Spectral gap of a quantum graph with eleven vertices and 19 wires

The wires are AC, AD, BK, DF, EG, GJ, HJ of length 1; AB, BE, CD, CI, EK, FI, GH, GI of length 2; AF, AJ, HK, JK of length 3. The Hamiltonian is −d²/dx², with ψ continuous and outgoing slopes that add up to zero at each vertex, so λ₁ = 0. Bound the gap λ₂. Which wire's length matters most?

Bounds are rounded outwards (lower ones down, upper ones up). Percentages and ratios come from the printed bounds.

No single cut disconnects the graph, so rearrangement compares it with a ring of the same length 35: λ₂ ≥ 4π²/1225 ≥ 0.0322.

From above, take ψ linear on each wire, with A = 8, B = −5, C = 10, D = 11, E = −8, F = 12, G = −6, H = −9, I = 7, J = −7, K = −9.

wire | ℓ | ∫ψ′² | ∫ψ | ∫ψ²
AB | 2 | 169/2 | 3 | 98/3
AC | 1 | 4 | 9 | 244/3
AD | 1 | 9 | 19/2 | 91
AF | 3 | 16/3 | 30 | 304
AJ | 3 | 75 | 3/2 | 57
BE | 2 | 9/2 | −13 | 86
BK | 1 | 16 | −7 | 151/3
CD | 2 | 1/2 | 21 | 662/3
CI | 2 | 9/2 | 17 | 146
DF | 1 | 1 | 23/2 | 397/3
EG | 1 | 4 | −7 | 148/3
EK | 2 | 1/2 | −17 | 434/3
FI | 2 | 25/2 | 19 | 554/3
GH | 2 | 9/2 | −15 | 114
GI | 2 | 169/2 | 1 | 86/3
GJ | 1 | 1 | −13/2 | 127/3
HJ | 1 | 4 | −8 | 193/3
HK | 3 | 0 | −27 | 243
JK | 3 | 4/3 | −24 | 193
all | 35 | 950/3 | −2 | 6796/3

With its mean removed, λ₂ ≤ (950/3)/(6796/3 − (−2)²/35) = 16625/118924 ≤ 0.1398.

On all such functions, ∫ψ′² − 0.138∫ψ² has the diagonal (2.707, 1.77, 1.77, 2.316, 1.77, 1.557, 2.724, 1.557, 1.224, 2.299, 1.753) and the off-diagonals −1.023 for ℓ = 1, −0.546 for ℓ = 2 and −0.4023 for ℓ = 3. Of its pivots 2.71, 1.66, 1.36, 1.23, 1.58, 0.082, 1.93, 1.40, −13.9, 1.11, 0.041, one is negative, so these functions' gap exceeds 0.138. The rest of a general ψ vanishes at the vertices, adds its energy without a cross term, and costs at least π²/9. By Cauchy–Schwarz, 1/λ₂ ≤ 1/0.138 + 9/π², so λ₂ ≥ 0.1225. Dividing the wires into equal elements, the same two arguments give:

length | nodes | lower | upper | width/upper | time
1 | 27 | 0.1315 | 0.1334 | 1.4% | 3 ms
1/2 | 62 | 0.13179 | 0.13224 | 0.34% | 6 ms
1/4 | 132 | 0.13185 | 0.13197 | 0.091% | 20 ms
1/8 | 272 | 0.131866 | 0.131895 | 0.022% | 70 ms

On a wire of length ℓ, a solution of energy k² is fixed by its end values, which allows an exact count. The number of levels below k² is Σ⌊kℓ/π⌋ plus the number of negative Gaussian pivots of the vertex matrix with diagonal Σ cot kℓ and off-diagonals −1/sin kℓ.

Here every kℓ is below π, so only the pivots count.

k | pivots, A to K | count
0.36314 | 7.43, 4.58, 3.75, 3.39, 4.35, 0.188, 5.27, 3.85, −47.7, 3.04, 6.1×10⁻⁵ | 1
0.36315 | 7.43, 4.58, 3.75, 3.39, 4.35, 0.187, 5.26, 3.85, −47.8, 3.04, −0.00055 | 2

The count alone gives 0.1318706 ≤ λ₂ ≤ 0.1318780, and its lower bound is 4.1 times the first one.

Shortening a wire cannot lower λ₂. Here each in turn loses a length of 1/2.

wire | trial ψ at its vertices | new λ₂ ≥ | new λ₂ ≤ | change of midpoint
AJ | 8, −7 | 0.13764 | 0.13765 | +4.4%
AB | 8, −5 | 0.14214 | 0.14215 | +7.8%
GI | −6, 7 | 0.14198 | 0.14199 | +7.7%
FI | 12, 7 | 0.13589 | 0.13590 | +3.0%
AF | 8, 12 | 0.13579 | 0.13580 | +3.0%
BK | −5, −9 | 0.13690 | 0.13691 | +3.8%
AD | 8, 11 | 0.13698 | 0.13699 | +3.9%
BE | −5, −8 | 0.13344 | 0.13345 | +1.2%
CI | 10, 7 | 0.13463 | 0.13464 | +2.1%
GH | −6, −9 | 0.13397 | 0.13398 | +1.6%
AC | 8, 10 | 0.13536 | 0.13537 | +2.6%
EG | −8, −6 | 0.13392 | 0.13393 | +1.6%
HJ | −9, −7 | 0.13448 | 0.13449 | +2.0%
JK | −7, −9 | 0.13421 | 0.13422 | +1.8%
CD | 10, 11 | 0.13531 | 0.13532 | +2.6%
DF | 11, 12 | 0.13567 | 0.13568 | +2.9%
EK | −8, −9 | 0.13407 | 0.13408 | +1.7%
GJ | −6, −7 | 0.13314 | 0.13315 | +0.96%
HK | −9, −9 | 0.13469 | 0.13470 | +2.1%

Among these, the largest rise is 7.8%, for AB.